A moment bootstrap for the Kondo–Hubbard model on the diamond chain at n = 5/9

Spin-½ electrons move on an infinite one-dimensional lattice with sites A, B and C in each cell. Each site i also has a localized spin ½, labelled i′. Each cell's bonds, with the far end's cell offset in brackets, are A–B, A–C, B–A(1), C–A(1). Coordination numbers are 4 for A, and 2 for B and C.

  H = −Σ_bonds t T_ij + Σ_sites [U d_i + J_K S_i·S_i′],

with T_ij = Σ_σ (c†_iσ c_jσ + h.c.), n_i = n_i↑ + n_i↓, d_i = n_i↑ n_i↓ and S_i the spin at i. Here t = 1, U = 2 and J_K = 1. There are n = 5/9 electrons per site, or 5/3 per cell, and e is the ground-state energy per site. Which families of operators raise the lower bound on e most?

Bounds on e are rounded outwards (lower ones down, upper ones up). Gaps and percentages come from the rounded bounds.

For any operators O_a, the matrix ⟨O_a† O_b⟩ is positive semidefinite. The expectation values (moments) of a ground state averaged over the symmetries of H obey this. So the least energy of all symmetric moments that do, and that have the given density, is a lower bound, which a sum of squares certifies. Sites are named by position, so B1 is site B of cell 1. The equations of motion
  [c↑(A1), H] = −[c↑(B0) + c↑(C0) + c↑(B1) + c↑(C1)] + 2 n↓(A1) c↑(A1) + 0.5(S(A1′)·σ c(A1))↑,
  [c↑(B0), H] = −[c↑(A0) + c↑(A1)] + 2 n↓(B0) c↑(B0) + 0.5(S(B0′)·σ c(B0))↑
suggest which O to try, with σ the Pauli matrices.

Positive density matrices on single bonds, kept throughout, give e ≥ −1.69795. At that optimum the amplitudes g = ⟨c†_i↑ c_j↑⟩ around the unprimed orbital of site A have Σg² = 4 × 0.280² ≈ 0.314, above Pauli's limit ⟨n↑⟩(1 − ⟨n↑⟩) = 0.3168 × 0.6832 ≈ 0.216. Operators are taken from windows: those of radius 0 to 4, counted in bonds, around the site B0 hold 1, 3, 8, 10 and 14 sites. Taking as O every c_i and c†_i in the largest window gives −1.51126. That optimum has Σg² = 4 × 0.2174² ≈ 0.189. The orbital is empty, spin up, spin down or doubly occupied with probabilities 0.338, 0.3245, 0.3245 and 0.013, for which Cauchy–Schwarz allows 0.3245(√0.338 + √0.013)² ≈ 0.157, so no state has these moments. Adding b_iσ = (2n_i,−σ − 1)c_iσ and S_i′ c_i gives −1.17149. With windows of radius 0, 1, 2, 3 and 4 this bound is −1.69795, −1.56264, −1.20474, −1.17627 and −1.17149.

Upper bounds come from trial states. Uncorrelated sites, filled at random so as to minimize just the on-site terms, have energy −5/12. A Fermi sea among frozen local spins (hardly any net spin) gives e ≤ −1.01836. Matrix-product states of bond dimension 16, 40 and 100 give e ≤ −1.08976, −1.10721 and −1.11693. A gap is the distance from a lower bound to −1.11693, relative to the energy −5/12 + 1.11693 ≈ 0.70026 gained over the uncorrelated sites.

Each round now tries every remaining family and keeps the best. One-site operators fill the window of radius 2, and the others that of radius 1, which has 2 bonds. Here a pair i, j is a bond; a triple i, j, k is any three connected sites; l is two bonds from i; ñ_i = n_i − 1. Adjoints and all spin components are included, and an index may be primed. A ground state also has ⟨[H, O]⟩ = 0, which is tried for number-conserving O of low degree whose equation needs no new moments. Each entry is the rise of the rounded lower bound, in percent of the distance 0.05456 from −1.17149 to the upper bound, and 0 stands for anything under 0.05.
family | new moments at first | round 1 | round 2 | round 3 | round 4 | round 5 | round 6
{n_i, n_i², S_i S_i′, S_i, c†_i c_j} | 120 | 0 | 0.1 | 0 | 0.3 | 0.1 | 0
{c_i c_i, c_i c_j} | 15 | 0 | 0 | 0 | 0 | 0.2 | 0
ñ_i c_j | 76 | 0.3 | 5.6 | kept | kept | kept | kept
S_i c_j | 206 | 9.9 | kept | kept | kept | kept | kept
c†_i c_j c_j | 76 | 0 | 1.0 | 0.4 | 1.5 | 2.1 | kept
{c†_i b_j, b†_i b_j} | 11 | 0 | 0 | 0 | 0 | 0 | 0
S_i b_j | 206 | 2.9 | 0.8 | 0.7 | 1.2 | 0.7 | 0.7
c†_i c_j c_k | 139 | 0 | 2.6 | 2.3 | 2.3 | kept | kept
ñ_i ñ_j c_k | 79 | 0 | 0 | 0 | 0 | 0 | 0
c_i c_j c_k | 5 | 0 | 0 | 0 | 0 | 0 | 0.1
S_i S_l | 8 | 0 | 0.4 | 0.1 | 0.1 | 0 | 0
⟨[H, O]⟩ = 0 | 0 | 2.8 | 4.3 | 2.4 | kept | kept | kept
Once S_i c_j is in, the gain from ñ_i c_j grows from 0.3% to 5.6%. Once S_i c_j is in, the gain from c†_i c_j c_k grows from 0% to 2.6%. Most of what S_i b_j offered in round 1 is also supplied by S_i c_j.

In the ladder each row adds to those above it. The last columns are some uncertified means at one optimum. Sums and limits use their unrounded values.
added | moments | largest matrix | seconds for this solve alone | lower bound | gap | S_i·S_i′ on A | d_i on A | S_i·S_i′ on B and C | d_i on B and C | T_ij | Σg² | its Cauchy–Schwarz limit
bonds only | 55 | 10 | <0.1 | −1.69795 | 83% | −0.202 | 0.046 | −0.284 | 0.017 | 1.121 | 0.314 | 0.199
c_i | 70 | 14 | <0.1 | −1.51126 | 56% | −0.412 | 0.013 | −0.340 | 0.003 | 0.869 | 0.189 | 0.157
{b_i, S_i′ c_i} | 169 | 42 | 0.1 | −1.17149 | 7.8% | −0.211 | 0.030 | −0.257 | 0.013 | 0.726 | 0.132 | 0.184
S_i c_j | 375 | 50 | 0.3 | −1.16607 | 7.0% | −0.183 | 0.047 | −0.249 | 0.013 | 0.741 | 0.137 | 0.199
ñ_i c_j | 454 | 54 | 0.3 | −1.16301 | 6.6% | −0.182 | 0.049 | −0.241 | 0.015 | 0.745 | 0.139 | 0.201
⟨[H, O]⟩ = 0 | 454 | 54 | 0.3 | −1.16172 | 6.4% | −0.179 | 0.059 | −0.229 | 0.015 | 0.756 | 0.143 | 0.207
c†_i c_j c_k | 583 | 60 | 0.5 | −1.16045 | 6.2% | −0.179 | 0.059 | −0.230 | 0.016 | 0.756 | 0.143 | 0.207
c†_i c_j c_j | 651 | 64 | 0.7 | −1.15929 | 6.0% | −0.178 | 0.062 | −0.227 | 0.017 | 0.759 | 0.144 | 0.209
S_i b_j | 862 | 72 | 1 | −1.15893 | 6.0% | −0.177 | 0.063 | −0.225 | 0.017 | 0.761 | 0.145 | 0.209
all the others at once | 1150 | 75 | 2 | −1.15887 | 6.0% | −0.177 | 0.063 | −0.224 | 0.017 | 0.761 | 0.145 | 0.209

From the bound −1.15893 after round 6, leaving out c_i costs 0.32124; {b_i, S_i′ c_i} costs 0.19682; S_i c_j costs 0.00701; ñ_i c_j costs 0.00225; c†_i c_j c_k costs 0.00160; ⟨[H, O]⟩ = 0 costs 0.00142; c†_i c_j c_j costs 0.00114; S_i b_j costs 0.00036.

The gap 0.04194 of the best bound splits among the terms of H by the difference of their uncertified means:
term | coefficient per site | mean in the bound | in the best trial state | part of the gap
S_i·S_i′ on A | 1/3 | −0.1765 | −0.1134 | 0.0210
d_i on A | 2/3 | 0.0629 | 0.0661 | 0.0021
S_i·S_i′ on B and C | 2/3 | −0.2242 | −0.2520 | −0.0185
d_i on B and C | 4/3 | 0.0166 | 0.0184 | 0.0024
T_ij | −4/3 | 0.7610 | 0.7348 | 0.0349

Result: −1.15887 ≤ e ≤ −1.11693, a gap of 6.0%. The best mean-field energy found, −1.01836, is too high by 0.09857 to 0.14051.